Proving the ground-state spin of a pentagonal pyramid as a site energy varies

The six sites have one orbital each, and the 10 bonds are 1–2–3–4–5–6, 1–5, 1–6, 2–6, 3–6 and 4–6. The Hamiltonian is H = −t Σ hᵢⱼ + U Σ nᵢ↑nᵢ↓, where hᵢⱼ = Σσ (c†ᵢσ cⱼσ + h.c.) hops along a bond. Here t = 1 and U = 4, so energies are in units of t.

Let H(λ) be this Hamiltonian with the energy of site 6 lowered by λ. E(S) is the finite model's lowest energy with six electrons and total spin S. Which spin is lowest at each point of 3 ≤ λ ≤ 6?

Lower bounds are rounded down, intervals where the spin is proved are rounded inwards, and those that contain a crossing outwards. Percentages come from the printed intervals.

Values on a grid prove nothing in between, but each E is a minimum of functions linear in λ, and so is concave. It therefore lies above the chord through any two lower bounds, between their points, and below the straight line ⟨H(λ)⟩ of any one trial state, whose slope is that state's occupation of the shifted sites, with a minus sign. The lower bounds below come from verified Cholesky factorizations (the numbers of multiplets are 175 for S = 0 and 189 for S = 1; 0.3 s in all), and the lines from the lowest state at each point, rounded upwards.

λ | E(0) ≥ | line above E(0) | E(1) ≥ | line above E(1) | other spins ≥
3 | −7.4689 | −3.7811 − 1.2292λ | −7.2633 | −3.1503 − 1.3709λ | −6.0813
4.5 | −9.4963 | −2.8431 − 1.4784λ | −9.4550 | −2.4639 − 1.5535λ | −8.3425
5 | −10.2568 | −2.442 − 1.5629λ | −10.2468 | −2.1813 − 1.613λ | −9.1572
5.2 | −10.5727 | −2.2766 − 1.5953λ | −10.5717 | −2.066 − 1.6356λ | −9.4907
5.5 | −11.0583 | −2.0287 − 1.6417λ | −11.0673 | −1.8933 − 1.6679λ | −9.9985
6 | −11.8970 | −1.6303 − 1.7111λ | −11.9138 | −1.6127 − 1.7168λ | −10.8630

The lines above E(0) from λ = 3 and 4.5 meet at λ ≈ 3.76404, at a height of −8.4079. The nearest rival chord, under E(1), is at −8.3797 there and clears both ends too, so S = 0 on that whole interval. Between λ = 5 and 5.2, the chord under E(1) minus the line −2.442 − 1.5629λ above E(0) goes from 0.0097 to −0.00262, which gives S = 0 from 5 up to 5.157. Between λ = 5.5 and 5.2, the chord under E(0) minus the line −1.8933 − 1.6679λ above E(1) goes from 0.00845 to −0.00632, which gives S = 1 from 5.5 down to 5.329. The points were chosen one at a time, each near the middle of a long stretch that was still open. Using every interval's chords and the lines from its two ends, they decide this much:

point added | proved | share of the range left open
3 and 6 | S = 0 on (3, 3.63); S = 1 on (5.94, 6) | 77%
5 | S = 0 on (3, 3.78) and (4.87, 5.09); S = 1 on (5.79, 6) | 60%
4.5 | S = 0 on (3, 5.09); S = 1 on (5.79, 6) | 23%
5.5 | S = 0 on (3, 5.12); S = 1 on (5.37, 6) | 8.3%
5.2 | S = 0 on (3, 5.2); S = 1 on (5.3, 6) | 3.3%

The singlet and the triplet cross somewhere in 5.20 ≤ λ ≤ 5.30. At λ = 5.2 their lines' slopes are −1.5953 and −1.6356, so raising λ favours the triplet.